Seven strictly correlated electrons in a row of three model atoms

On a continuous line, the density ρ is a sum of normalized peaks, with weights 2 for exp(−|x|), 2 for exp(−|x − 3|) and 3 for exp(−|x − 8|). Pairs at distance d repel with w = 1/(d + 1). V is the least mean repulsion of any plan, a joint distribution of the seven positions with density ρ.

Bounds on the repulsion are rounded outwards (lower ones down, upper ones up). Gaps come from the printed numbers.

Let N(x) be the mean number to the left of x. For falling, convex w, Seidl's plan is optimal (Colombo, De Pascale and Di Marino): draw t uniformly from (0, 1), and put the electrons where N(x) = t, t + 1, t + 2, t + 3, t + 4, t + 5 and t + 6. It keeps the count in every interval as steady as whole numbers allow. Here the electrons' territories meet at x = −0.05, 1.49, 3.04, 5.32, 7.60 and 8.41.

To bound its energy, cut t into K equal slices. Since w is convex, a pair's mean repulsion in a slice is at least w at its mean distance (Jensen), and at most the chord of w there, drawn across all distances that the positions' ranges allow (w at the least, if they are unbounded). For K = 5, with the chords from unrounded positions:
t | ranges of the positions | mean positions | repulsion ≥ | ≤
0 to 0.2 | −∞ to −1.66, −0.05 to 0.15, 1.49 to 1.93, 3.04 to 3.26, 5.32 to 6.18, 7.60 to 7.78, 8.41 to 8.63 | −2.659, 0.050, 1.714, 3.143, 5.777, 7.697, 8.518 | 4.520 | 4.803
0.2 to 0.4 | −1.66 to −0.97, 0.15 to 0.39, 1.93 to 2.30, 3.26 to 3.53, 6.18 to 6.74, 7.78 to 7.94, 8.63 to 8.92 | −1.27, 0.27, 2.12, 3.39, 6.48, 7.86, 8.77 | 4.793 | 4.854
0.4 to 0.6 | −0.97 to −0.56, 0.39 to 0.69, 2.30 to 2.60, 3.53 to 3.90, 6.74 to 7.11, 7.94 to 8.07, 8.92 to 9.33 | −0.749, 0.537, 2.452, 3.707, 6.936, 8.005, 9.110 | 4.872 | 4.927
0.6 to 0.8 | −0.56 to −0.27, 0.69 to 1.06, 2.60 to 2.84, 3.90 to 4.46, 7.11 to 7.39, 8.07 to 8.23, 9.33 to 10.02 | −0.409, 0.871, 2.721, 4.162, 7.256, 8.149, 9.633 | 4.811 | 4.873
0.8 to 1 | −0.27 to −0.05, 1.06 to 1.49, 2.84 to 3.04, 4.46 to 5.32, 7.39 to 7.60, 8.23 to 8.41, 10.02 to ∞ | −0.156, 1.276, 2.940, 4.867, 7.500, 8.316, 11.020 | 4.543 | 4.848

Averaging over the slices, with the last upper bound standing for V in gap/V:
K | V ≥ | V ≤ | gap/V | time
1 | 4.63 | 7.68 | 65% | 0.03 s
2 | 4.67 | 5.43 | 16% | 0.03 s
5 | 4.7078 | 4.8610 | 3.2% | 0.06 s
20 | 4.7188 | 4.7359 | 0.36% | 0.2 s
100 | 4.72033 | 4.72211 | 0.038% | 0.9 s
500 | 4.720487 | 4.720714 | 0.0048% | 4 s

The dual certificate is the Kantorovich potential u, whose slope at x is the leftward force from the other electrons when one is at x. With u(−∞) = 0, uncertified and from unrounded positions:
x | ρ | N(x) | the others | u′ | u
−4 | 0.019 | 0.019 | 0.0, 1.5, 3.1, 5.4, 7.6, 8.4 | 0.10 | 0.73
−3 | 0.052 | 0.052 | 0.0, 1.6, 3.1, 5.6, 7.7, 8.5 | 0.14 | 0.85
−2 | 0.14 | 0.142 | 0.1, 1.8, 3.2, 6.0, 7.7, 8.6 | 0.20 | 1.02
−1 | 0.39 | 0.386 | 0.4, 2.3, 3.5, 6.7, 7.9, 8.9 | 0.30 | 1.26
0 | 1.1 | 1.050 | −3.0, 1.6, 3.1, 5.6, 7.7, 8.5 | 0.19 | 1.57
1 | 0.50 | 1.769 | −0.3, 2.8, 4.4, 7.3, 8.2, 9.9 | 0.04 | 1.62
2 | 0.51 | 2.236 | −1.5, 0.2, 3.3, 6.3, 7.8, 8.7 | 0.09 | 1.69
3 | 1.1 | 2.960 | −0.1, 1.4, 5.1, 7.6, 8.4, 11.6 | −0.04 | 1.76
4 | 0.41 | 3.641 | −0.5, 0.8, 2.7, 7.2, 8.1, 9.4 | −0.15 | 1.61
5 | 0.22 | 3.933 | −0.1, 1.3, 3.0, 7.5, 8.3, 11.1 | −0.03 | 1.52
6 | 0.26 | 4.151 | −1.9, 0.1, 1.8, 3.2, 7.7, 8.6 | 0.07 | 1.53
7 | 0.57 | 4.533 | −0.7, 0.6, 2.5, 3.8, 8.0, 9.2 | 0.22 | 1.68
8 | 1.5 | 5.493 | −0.8, 0.5, 2.4, 3.7, 6.9, 9.1 | −0.09 | 1.84
9 | 0.55 | 6.446 | −0.9, 0.5, 2.4, 3.6, 6.8, 8.0 | −0.40 | 1.48
10 | 0.20 | 6.796 | −0.3, 1.1, 2.8, 4.4, 7.4, 8.2 | −0.26 | 1.15
11 | 0.075 | 6.925 | −0.1, 1.3, 3.0, 5.0, 7.5, 8.3 | −0.17 | 0.94
12 | 0.028 | 6.972 | −0.1, 1.4, 3.0, 5.2, 7.6, 8.4 | −0.12 | 0.80
13 | 0.010 | 6.990 | −0.1, 1.5, 3.0, 5.3, 7.6, 8.4 | −0.09 | 0.69

Moving the peaks, with their shapes fixed (K = 200):
centres | V ≥ | V ≤
0, 1.5, 4 | 6.58254 | 6.58342
0, 2.25, 6 | 5.46158 | 5.46238
0, 4.5, 12 | 3.85587 | 3.85651
0, 6, 16 | 3.38574 | 3.38634